Casimir bounds for spins 1/2 on an elongated triangular pyramid

All 7 sites have spin s = 1/2. H = Σ J Sᵢ·Sⱼ over 12 bonds:
J = 4 on 1–2, 1–3, 1–7, 2–3, 2–7, 3–7, 4–5, 4–6, 5–6
J = 1 on 1–4, 2–5, 3–6
Bound E₀, the lowest of its 128 energies, by splitting H into solvable pieces.

Bounds are rounded outwards (lower ones down, upper ones up). Gaps, the slack and its shares come from the printed numbers.

If H is a sum of pieces, E₀ is at least the sum of their lowest eigenvalues. S(A) sums the spins on the sites A, so S(A)² = Σ s(s+1) + 2Σ Sᵢ·Sⱼ. Two such spins of sizes a and b, coupled to c (written a ⊗ b → c), have S(A)·S(B) = [c(c+1) − a(a+1) − b(b+1)]/2. Images are under the 6 symmetries generated by (2 3)(5 6) and (1 2)(4 5).

Minimizing each bond, E₀ ≥ −9×4×(1/2)×(1/2 + 1) − 3×(1/2)×(1/2 + 1) = −29.25. That would need S₁·S(2,3,4,7) = −4×0.75 = −3, below its minimum −1.5.

A star is a site with some of its neighbours. A linear program shares the couplings among stars:
  2 S₁·S(2,3,7) ≥ −2×(1/2)×(3/2 + 1) = −2.5; likewise S₂·S(1,3,7) and S₃·S(1,2,7)
  S₄·S(1,5,6) ≥ −(1/2)×(3/2 + 1) = −1.25; likewise S₅·S(2,4,6) and S₆·S(3,4,5)
  2 S₇·S(1,2,3) ≥ −2×(1/2)×(3/2 + 1) = −2.5
  S₄·S(5,6) ≥ −(1/2)×(1 + 1) = −1; likewise S₅·S(4,6) and S₆·S(4,5)
Pairs in several pieces get their full J: 2×2 = 4 on 1–2, 1–7; 4×1 = 4 on 4–5 (and pairs equivalent by symmetry). So E₀ ≥ −3×2.5 − 3×1.25 − 2.5 − 3×1 = −16.75. No weights do better: ⟨Sᵢ·Sⱼ⟩ = −5/12 on 1–2, 1–3, 1–7, 2–3, 2–7, 3–7; −0.25 on 1–4, 2–5, 3–6; −0.5 on 4–5, 4–6, 5–6 obeys all such inequalities at this energy. But it makes S(1,2,3,7)² = 3 + 2×(−6×5/12) = −2, below its minimum 0.

Adding triangles and tetrahedra:
  2 S(1,2,3,7)² ≥ 0
  S₄·S(1,5,6) ≥ −(1/2)×(3/2 + 1) = −1.25; likewise S₅·S(2,4,6) and S₆·S(3,4,5)
  S(4,5,6)² ≥ (1/2)×(3/2) = 0.75
Pairs in several pieces get their full J: 2 + 2×1 = 4 on 4–5 (and pairs equivalent by symmetry). Subtract the squares' s(s+1) terms, 11×0.75 = 8.25. So E₀ ≥ −3×1.25 + 0.75 − 8.25 = −11.25. Bicliques such as S(1,2)·S(3,7) gain nothing.

S(A)², S(B)² and S(A)·S(B) commute, so mixed pieces are solvable too, bonded or not:
  −0.4 S(4,5,6)·S(1,2,3,7) + 2 S(4,5,6)² + 0.1 S(1,2,3,7)² is least at 1/2 ⊗ 1 → 3/2: −0.4×0.5 + 2×0.75 + 0.1×2 = 1.5
  1.4 S₁·S(2,3,4,7) + 0.2 S(2,3,4,7)² is least at 1/2 ⊗ 1 → 1/2: 1.4×(−1) + 0.2×2 = −1 [3 images]
  1.6 S₇·S(1,2,3) + 0.3 S(1,2,3)² is least at 1/2 ⊗ 1/2 → 0: 1.6×(−0.75) + 0.3×0.75 = −0.975
Pairs in several pieces get their full J: 2×1.4 + 0.6 + 0.4 + 0.2 = 4 on 1–2; 1.4 − 0.4 = 1 on 1–4; 0.4 − 0.4 = 0 on 1–5, 4–7; 1.6 + 1.4 + 2×0.4 + 0.2 = 4 on 1–7 (and pairs equivalent by symmetry). Subtract the squares' s(s+1) terms, 9.7×0.75 = 7.275. So E₀ ≥ 1.5 − 3×1 − 0.975 − 7.275 = −9.75.

Any state's mean energy bounds E₀ from above. A collinear state with 2, 3, 4 down frustrates 1–7, 2–3, 5–6 and gives −6×1 − 3×0.25 + 3×1 = −3.75. In a coupled state Sᵢ acts as gᵢS(A) (projection theorem), with g = 1 at first. Joining A to B adds the energy K times the product S(A)·S(B), where K = Σ J gᵢgⱼ over the bonds between them:
  S₅ with S₆, 1/2 ⊗ 1/2 → 0: product (0 − 0.75 − 0.75)/2 = −0.75, K = 4, energy −3.
  S₂ with S₃, 1/2 ⊗ 1/2 → 0: product (0 − 0.75 − 0.75)/2 = −0.75, K = 4, energy −3.
  S₁ with S₇, 1/2 ⊗ 1/2 → 0: product (0 − 0.75 − 0.75)/2 = −0.75, K = 4, energy −3.
So E₀ ≤ −3×3 = −9, with S = 1/2 carried by S₄.

method | certified E₀ | relative gap to −9.2375
12 bonds | ≥ −29.2500 | 217%
+ 49 stars | ≥ −16.7500 | 81%
+ 6 triangles and tetrahedra | ≥ −11.2500 | 22%
+ 6 bicliques | ≥ −11.2500 | 22%
5 pieces as above | ≥ −9.7500 | 5.5%
SDP, ⟨O†O⟩ ≥ 0 for O linear in the spins (6 moments, <0.1 s) | ≥ −12.6402 | 37%
SDP, O quadratic (28 moments, <0.1 s) | ≥ −9.3491 | 1.2%
collinear | ≤ −3.7500 | 59%
coupled | ≤ −9.0000 | 2.6%
diagonalization (blocks ≤ 14, <0.1 s) | −9.2376 to −9.2375 | 0

Uncertified ⟨Sᵢ·Sⱼ⟩, averaged over images, in the ground state (coupled state in brackets): −0.246 (−0.250) on 1–2, −0.170 (0.000) on 1–4, −0.236 (−0.250) on 1–7, −0.246 (−0.250) on 4–5. The last split's slack, −9.2375 + 9.75 = 0.5125, divides among its pieces by how far their means in that state (from unrounded correlations) exceed their minima:
piece | mean | minimum | share with images
1.4 S₁·S(2,3,4,7) + 0.2 S(2,3,4,7)² | −0.8845 | −1 | 68%
−0.4 S(4,5,6)·S(1,2,3,7) + 2 S(4,5,6)² + 0.1 S(1,2,3,7)² | 1.590 | 1.5 | 18%
1.6 S₇·S(1,2,3) + 0.3 S(1,2,3)² | −0.899 | −0.975 | 15%
Rounding makes the shares total 101%.

Diagonalization finds S = 1/2 for the ground state. It puts other total spins, led by 3/2, above −5.2501, so at least 3.9874 higher.